Randomly cut springs in a harmonic rock-salt lattice: the zero-point energy

Atoms of mass 1 (A) and 2 (B) on an infinite rock-salt lattice of A and B atoms move in three dimensions. A spring along the unit vector d costs ½K(d·(x_i − x_j))², with K = 2 to first neighbours (3 springs per atom) and K = 1 to second neighbours (6 springs per atom). Independently, with probability 1/2, each spring is removed.
Bound the quantum ground-state energy per atom, e, with ħ = 1.

Bounds and ranges, including those in percent, are rounded outwards (lower ends down, upper ends up). Gaps and other percentages come from the printed bounds.

Let ξ = 1 or 0 be the factor on a spring's stiffness, so that ξ_k = ⟨ξᵏ⟩ = 1/2 for every k ≥ 1. With D the force-constant matrix in mass-weighted coordinates, e = ½ tr √D per atom. This is 3.5225 to 3.5233 if every ξ = 1, and 0 if every ξ = 0. It is jointly concave in the ξ's and, as a trace norm, jointly convex in their square roots. By Jensen's inequality, the uniform crystal with ξ = 1/2 gives e ≤ 2.492, and that with ξ = 1/4 = ⟨√ξ⟩² gives e ≥ 1.761. The latter is also the energy of two pure domains, up to rounding.

At most μ₀ = 3 modes per atom can have ω > 0. The moments μ_k = tr Dᵏ per atom are sums over closed walks on the springs. Staying on one has the weight K(1/m_i + 1/m_j), and stepping to another at the same atom ±K/m times the cosine of their angle. Using one spring j times brings a factor ξ_j:
μ₁ = 18ξ₁ = 9
μ₂ = 42ξ₂ + (195/2)ξ₁² = 363/8
μ₃ = 108ξ₃ + (1377/2)ξ₁ξ₂ + (3591/8)ξ₁³ = 18063/64
μ₄ = 294ξ₄ + 2334ξ₁ξ₃ + (18921/16)ξ₂² + (52863/8)ξ₁²ξ₂ + (51999/32)ξ₁⁴ = 1000287/512

Now 2e sums ω over the modes, and μ_k sums ω²ᵏ. By Hölder's inequality, e ≤ ½√(μ₀μ₁) ≤ 2.599 and e ≥ ½√(μ₁³/μ₂) ≥ 2.004. Polynomials that are nonnegative for ω ≥ 0 and have no odd power beyond ω, summed over the modes, do better:
(ω − 1)²(ω − 2.5)²(ω² + 7ω + 14.75) = ω⁶ − 17ω⁴ + 138.1875ω² − 214.375ω + 92.1875 ≥ 0, so 428.75e ≤ 92.1875μ₀ + 138.1875μ₁ − 17μ₂ + μ₃, or e ≤ 2.405.
ω(ω − 2)²(ω − 2.5)²(404ω³ + 3636ω² + 11821ω + 14580) = 404ω⁸ − 8682ω⁶ + 72845.25ω⁴ − 360575ω² + 364500ω ≥ 0, so 729000e ≥ 360575μ₁ − 72845.25μ₂ + 8682μ₃ − 404μ₄, or e ≥ 2.196.

Such polynomials with n double roots need the moments up to μ_2n, and the best roots are Gauss nodes. The moments are exact, from an expansion in the fluctuations of ξ with the listed number of terms.
n | μ_2n/μ_(2n−1) | terms | e ≥ | e ≤ | gap/upper bound | seconds from n − 1 to n
2 | 6.92 | 10416 | 2.224 | 2.400 | 7.3% | 0.04
3 | 7.73 | 312168 | 2.290 | 2.367 | 3.3% | 1
In all, 2.290 ≤ e ≤ 2.367.

The random mixture lies 29.9% to 34.4% above two pure domains. At other probabilities, with n = 3:
probability | μ₁ | μ₂ | e ≥ | e ≤ | excess over domains
0.1 | 16.2 | 116.775 | 3.3028 | 3.3271 | 4.1% to 5.0%
0.25 | 13.5 | 86.34375 | 2.966 | 3.002 | 12.2% to 13.7%
0.75 | 4.5 | 16.59375 | 1.355 | 1.423 | 53.8% to 61.6%
0.9 | 1.8 | 5.175 | 0.5935 | 0.6014 | 68.4% to 70.8%